11 + 7 unequal charges on the sphere S² with the Yukawa repulsion exp(−2r)/r

18 classical particles lie on the unit sphere in ℝ³: 11 of kind A with charge q = 1 and 7 of kind B with charge q = 6. A pair at chord distance r has the energy qq′ times exp(−2r)/r. Enclose the lowest total energy E₀.

Bounds are rounded outwards (lower ones down, upper ones up). Unless stated otherwise, gaps come from the printed bounds.

Write exp(−2r)/r as f(t), with t = x·y = 1 − r²/2. The zonal polynomials of S² are P₁ = t, P₂ = (3t² − 1)/2, P₃ = (5t³ − 3t)/2, P₄ = (35t⁴ − 30t² + 3)/8, … By the addition theorem, Σ_ij z_i z_j P_k(t_ij) ≥ 0 for any weights z.

First take z = q. Then any h = Σ c_k P_k ≤ f with c₁, c₂, … ≥ 0 gives E₀ ≥ [2809c₀ − 263h(1)]/2, as Σq = 53 and Σq² = 263. That is the Delsarte–Yudin problem for M = 2809/263 ≈ 10.681 equal particles. If their low multipoles vanished, a particle's partners would have Σ t^j = M⟨t^j⟩ − 1, with the uniform average ⟨t^j⟩, that is −1, 2.5602, −1, 1.1361, −1, … The best h of degree m touches f at the nodes t of their Gauss or Radau rule, with weights w, and proves 131.5 Σ w f. The table uses the unrounded t and w.
m | t (w) | f(t) | lower bound
1 | −0.103 (9.68) | 0.03451 | 43.9
2 | −1 (2.32), 0.180 (7.36) | 0.009158, 0.06025 | 61.0
3 | −0.656 (4.4), 0.356 (5.28) | 0.01444, 0.09110 | 71.6
4 | −1 (0.74), −0.507 (4.19), 0.394 (4.74) | 0.009158, 0.01788, 0.1006 | 73.48

A single h touches f at the same t for all pairs, whatever their charges. Instead give pairs of the kinds a and b their own h_ab = c_ab + Σ G_k[a, b] P_k ≤ f. If the matrices G_k are positive semidefinite, each multipole term T_k = ½ Σ_ij q_i q_j G_k[a_i, a_j] P_k(t_ij) is nonnegative, and E is a constant plus Σ_pairs qq′(f − h_ab) + Σ T_k. A certificate of degree 4, checked in interval arithmetic, is
h_AA = 0.110757 + 0.26416 P₁ + 0.25368 P₂ + 0.20147 P₃ + 0.11035 P₄
h_AB = 0.104847 + 0.19575 P₁ + 0.15907 P₂ + 0.08915 P₃ + 0.03014 P₄
h_BB = 0.087167 + 0.14506 P₁ + 0.09975 P₂ + 0.04094 P₃ + 0.00824 P₄
The G_k pass an exact positivity test, with determinants 9.9×10⁻⁷, 1.3×10⁻⁶, 0.00030, 8.6×10⁻⁷. The constant is qq′c_ab for each pair, less ½q² Σ_k G_k[a, a] for each particle:
E₀ ≥ 55 × 0.110757 + 462 × 0.104847 + 756 × 0.087167 − 5.5 × 0.82966 − 126 × 0.29399 = 78.823331.

Semidefinite programs give the best certificates. The middle columns are the dual optimum's nearest shell with at least 0.05 partners, as t (partners), and are uncertified.
degree | A around A | A around B | B around B | lower bound | seconds
1 | 0.05 (10) | −0.046 (11) | −0.149 (6) | 44.3 | 0.05
2 | 0.396 (8.7) | 0.262 (7.88) | 0.107 (4.72) | 62.3 | 0.07
4 | 0.737 (5.38) | 0.527 (4.13) | 0.271 (3.58) | 78.83 | 0.1
5 | 0.797 (3.38) | 0.553 (4.4) | 0.26 (3.47) | 80.44 | 0.1
7 | 0.822 (1.52) | 0.591 (4.86) | 0.266 (2.81) | 81.571 | 0.2
12 | 0.821 (1.04) | 0.607 (4.88) | 0.286 (2.24) | 81.993 | 0.4
20 | 0.82 (1.07) | 0.608 (4.84) | 0.285 (2.27) | 81.996 | 0.98

The best of 800 numerical descents (point group Cs) has its nearest pairs in these ranges (up to four in a row).
pairs | t (partners) | energy of all such pairs
A around A | 0.84 to 0.79 (2), 0.49 to 0.47 (0.73), 0.38 (0.36), 0.3 to 0.29 (0.73) | 7.1594
A around B | 0.64 to 0.57 (3.86), 0.22 (0.29), 0.15 (0.14), 0.08 to −0.01 (1.71) | 40.2479
B around B | 0.34 to 0.29 (2), 0.23 (0.57), 0.08 (0.29), −0.12 to −0.14 (1.14) | 34.9584
So 81.996 ≤ E₀ ≤ 82.366. Relative to the upper bound, the gap is 11% with a single h of degree 4, and with matrices 46% at degree 1, 24% at 2, 4.3% at 4, 2.3% at 5, 0.97% at 7, 0.45% at 12 and 0.45% at 20.

From unrounded values, the last gap comes from f − h on AB pairs (17%), T₈ (12%), T₂ (11%), T₁ (11%) and other terms, each no larger (49% in all). In the degree-20 certificate, the top eigenvectors of G₁, G₂, …, times the charges, weight a B 4.02, 3.25, 2.34, 1.33, 0.36, −0.55, −1.25, −1.69 times as much as an A, against the charge ratio 6.